Ground-state energy of a 6:1 mixture of vortices with Z = 1 and 5 in 2 dimensions

Classical vortices of the species P and Q, with charges Z = 1 and 5, fill a plane in the proportions 6:1. The pair energy is −Z_i Z_j ln r. A rigid background of charge density −1 neutralizes them, so a formula unit takes the area 11. Bound E₀, the infimum of the energy per formula unit P₆Q over all periodic arrangements, with any cell.

Bounds are rounded outwards (lower ones down, upper ones up). Gaps and other differences come from the printed bounds.

Spread each charge over a disc of radius a. That can only lower the repulsions, and the smeared system's field energy is nonnegative. Undoing the self-energy and the change in the background's attraction leaves (Z²/2)(ln a − 1/4) − πZa²/4 per particle (Onsager, Lieb and Narnhofer). With one radius for all, the best area is ΣZ²/ΣZ = 31/11, so a = 0.9471 and E₀ ≥ −12.47 (bounds use the unrounded a). It's better to let each cover just the background that it neutralizes, which gives Z²(½ ln a − 3/8):
species | a | bound per particle | number
P | 0.56419 | −0.661183 | 6
Q | 1.2616 | −6.470575 | 1
The sum is E₀ ≥ −10.4377.

Neutral crystals can coexist as thick slabs, and their energies add. The table gives Ewald energies per particle. It has the pure crystals and the best compounds tried (overall or for this composition), whose free parameters are tuned within a range.
formula | structure type | if unmixed | change | value, at most
P | triangular | – | – | −0.6605587
Q | triangular | – | – | −6.4549809
PQ | checkerboard | −3.5577698 | −0.0039 | −3.5616797
PQ₂ | double rows (b/a = 3.73) | −4.5235068 | −0.0023 | −4.5257826
PQ₂ | snub square | −4.5235068 | −0.0014 | −4.5248906
P₂Q | double rows (b/a = 2.43) | −2.5920328 | 0.0037 | −2.5883806
P₆Q | triangles in triangles | −1.4883333 | 0.0062 | −1.4820991
The lowest combination with the right composition is 5 P + PQ, with E ≤ −10.42615. Here PQ is p4mm with a = 2.449, P at (0, 0), Q at (1/2, 1/2). This state is 0.01155 above the better smearing bound. Overlaps account (from unrounded values) for 3.4% (P–P), 7.4% (P–Q) and 2.0% (Q–Q), and field energy for the rest.

More generally, replace each pair energy by a smooth h_ij(r) that is no larger. If the matrix of Fourier transforms ĥ_ij(k) is positive semidefinite, the sum of h over all pairs and self-pairs is a sum of squares over k, so keeping k = 0 alone gives E₀ ≥ [Σ n_i n_j ∫(h_ij − v_ij)/11 − Σ n_i h_ii(0)]/2, where n = 6, 1 and v_ij is the true pair energy. A semidefinite program takes h_ij as a Gaussian-smoothed pair energy plus a polynomial in r² times a Gaussian, and interval arithmetic verifies it. Its dual is the relaxed optimum, a set of neighbour shells (uncertified, and counted only above 0.02 neighbours) that no crystal need have. The uniform discs aren't among these functions, which is why a low degree can do worse. The table has the nearest shell of each kind of pair. Gaps are relative to ΣZ² = 31, the coupling of a formula unit.
method | P around P | Q around P | Q around Q | lower bound | gap | seconds (per Gaussian width)
one radius | – | – | – | −12.47 | 6.6% | –
own radii | – | – | – | −10.4377 | 0.037% | –
degree 3 | 5.85 at 1.15 | 24.5 at 2.31 | – | −10.552 | 0.41% | 0.1
degree 7 | 4.01 at 1.07 | 1.49 at 1.78 | 1.6 at 2.50 | −10.4395 | 0.043% | 0.2
degree 15 | 3.83 at 1.07 | 1.56 at 1.76 | 0.62 at 2.45 | −10.42974 | 0.012% | 0.7
degree 25 | 3.78 at 1.07 | 1.58 at 1.76 | 0.51 at 2.45 | −10.42962 | 0.011% | 0.99
So −10.42962 ≤ E₀ ≤ −10.42615. For comparison, P has 6 P around P at 1.07; PQ has 4 P around P at 2.45, 4 Q around P at 1.73 and 4 Q around Q at 2.45.

Do the species mix? For one species with Z = 1 at density 1, the same method proves an energy ε of at least −0.6605588 per particle. By scaling, a fully separated state, whatever its crystals, has E ≥ Σ n Z²(ε + ¼ ln Z) ≥ −10.41834, and the pure crystals above give E ≤ −10.41833. The combination above is lower, so mixing saves between 0.00781 and 0.01129 per formula unit.